A correlation in the four-state Potts ferromagnet on the sodalite net

The infinite sodalite net has sites A to F in each cell (x,y,z). The bonds are A–B, A–C, A–D(1,0,0), A–E(0,0,−1), B–C(0,1,0), B–D, B–F(0,0,−1), C–E, C–F(1,0,0), D–E(0,1,0), D–F, E–F and their translates, where a bare letter means cell 0. Each site has one of the colours a, b, c, d, and δᵢⱼ is 1 for equal colours and 0 otherwise. The Boltzmann weight has a factor (5/3)^δᵢⱼ for each bond. Bound ⟨δᵢⱼ⟩ on sites B and F(0,0,−1), averaged over the lattice's symmetries, in any periodic Gibbs state.

Bounds are rounded outwards (lower ones down, upper ones up), and the gaps between them come from the printed numbers.

Averaging over lattice symmetries and permuting the colours keeps a state Gibbs. In a Gibbs state any finite set of free sites has Boltzmann probabilities given its boundary (the Dobrushin–Lanford–Ruelle equations), but the boundary's distribution is unknown. So any quantity's average lies between its least and greatest conditional mean, and terms that average to zero by symmetry may be added to it first. The tables give these conditional means, with one boundary state for each distinct row of means, and in each ⟨X⟩ is the wanted average.

Let site 0 = A be free, with the boundary 1 = B, 2 = C, 3 = D(1,0,0), 4 = E(0,0,−1). Take X = (δ₀₁ + δ₀₂ + δ₀₃ + δ₀₄)/4.
boundary | odds a:b:c:d | X
aaaa | 625:81:81:81 | 625/868
aaab | 125:45:27:27 | 15/32
aabb | 25:25:9:9 | 25/68
aabc | 25:15:15:9 | 5/16
abcd | 1:1:1:1 | 1/4
X is least at abcd, so ⟨X⟩ ≥ 1/4. X is greatest at aaaa, so ⟨X⟩ ≤ 625/868.

Let sites 0 = A and 1 = B be free, with the boundary 2 = C, 3 = D(1,0,0), 4 = E(0,0,−1), 5 = C(0,1,0), 6 = D, 7 = F(0,0,−1). Take X = δ₀₁, Y = (δ₀₂ + δ₀₃ + δ₀₄ + δ₁₅ + δ₁₆ + δ₁₇ + δ₄₇)/7 and V = δ₄₇. By symmetry ⟨X⟩ = ⟨Y⟩ and ⟨X⟩ = ⟨V⟩.
boundary | X | Y | V | X − (3/8)(X − Y) + (1/19)(X − V) | X + (X − Y) − (1/7)(X − V)
aaaaaa | 0.54661 | 0.71365 | 1 | 0.585 | 0.44434
aaaaab | 0.4577 | 0.4476 | 0 | 0.478 | 0.402
aaaaba | 0.4577 | 0.5905 | 1 | 0.479 | 0.402
aaaabb | 0.3622 | 0.4196 | 0 | 0.403 | 0.253
aaaabc | 0.3732 | 0.3830 | 0 | 0.397 | 0.310
aaabba | 0.3622 | 0.5625 | 1 | 0.404 | 0.253
aaabbb | 0.2855 | 0.5010 | 0 | 0.381 | 0.029
aaabbc | 204/679 | 0.406 | 0 | 0.356 | 0.152
aaabca | 0.373 | 0.526 | 1 | 0.397 | 0.310
aaabcd | 0.3075 | 0.3669 | 0 | 0.346 | 0.204
aabaab | 0.4176 | 0.4791 | 1 | 0.410 | 0.439
aabaac | 0.405 | 0.334 | 0 | 0.400 | 0.418
aababa | 0.4176 | 0.3363 | 0 | 0.409 | 0.439
aababb | 380/993 | 0.468 | 1 | 0.382 | 0.386
aababc | 340/919 | 0.28214 | 0 | 0.357 | 0.405
aabacb | 340/919 | 0.425 | 1 | 0.357 | 0.405
aabacc | 340/977 | 310/977 | 0 | 0.355 | 0.329
aabacd | 325/913 | 255/913 | 0 | 0.346 | 0.382
aabbba | 380/993 | 0.325 | 0 | 0.381 | 0.386
aabbcb | 340/977 | 0.460 | 1 | 0.356 | 0.329
aabbcc | 315/967 | 0.312 | 0 | 0.338 | 0.293
aabbcd | 100/301 | 0.2729 | 0 | 0.32746 | 0.344
aabccb | 315/967 | 0.455 | 1 | 0.339 | 0.293
aabccd | 300/961 | 0.3092 | 0 | 0.3275 | 0.271
aabcdb | 100/301 | 0.416 | 1 | 0.328 | 0.344
abaaca | 0.405 | 0.477 | 1 | 0.401 | 0.418
abacda | 325/913 | 0.422 | 1 | 0.347 | 0.382
abcabc | 7/19 | 51/133 | 1 | 0.341 | 0.444
abcabd | 100/283 | 0.237 | 0 | 0.328 | 0.419
abcacb | 7/19 | 32/133 | 0 | 0.340 | 0.444
abcadc | 100/283 | 0.380 | 1 | 0.329 | 0.419
X − (3/8)(X − Y) + (1/19)(X − V) is least at aabbcd, so ⟨X⟩ ≥ 0.3274. X + (X − Y) − (1/7)(X − V) is greatest at aaaaaa, so ⟨X⟩ ≤ 0.4444.

Using every such identity gives a linear program for the boundary states' probabilities. Each row below adds one set of free sites, which replaces any that it contains. Gaps are relative to |⟨δᵢⱼ⟩ − 1/4|, the distance from random states, which is 0.119 at the last row's midpoint.
region added | unknowns | ⟨δᵢⱼ⟩ ≥ | ⟨δᵢⱼ⟩ ≤ | gap | time
each single site | 7 | 0.250 | 0.721 | 396% | <0.01 s
A, B | 67 | 0.329 | 0.442 | 95% | 0.02 s
E(0,0,−1), A, B | 219 | 0.342 | 0.419 | 65% | 0.3 s
A, B, C | 1,670 | 0.350 | 0.387 | 31% | 7 s

In row 2, the range is [0.285, 0.547] from one region and its own symmetries alone, the same with identities between single sites and [0.329, 0.442] with those between pairs. The largest shifts, in total variation, that each neighbour alone can cause in a site's distribution sum to as much as 4×725/3808 ≈ 0.762, so Dobrushin's criterion proves the Gibbs state unique. With the weight (5/3)^(δᵢⱼ) changed to w^(δᵢⱼ), row 2 gives [0.282, 0.292] at w = 6/5, [0.299, 0.327] at w = 4/3, [0.371, 0.788] at w = 5/2 and [0.404, 0.971] at w = 4.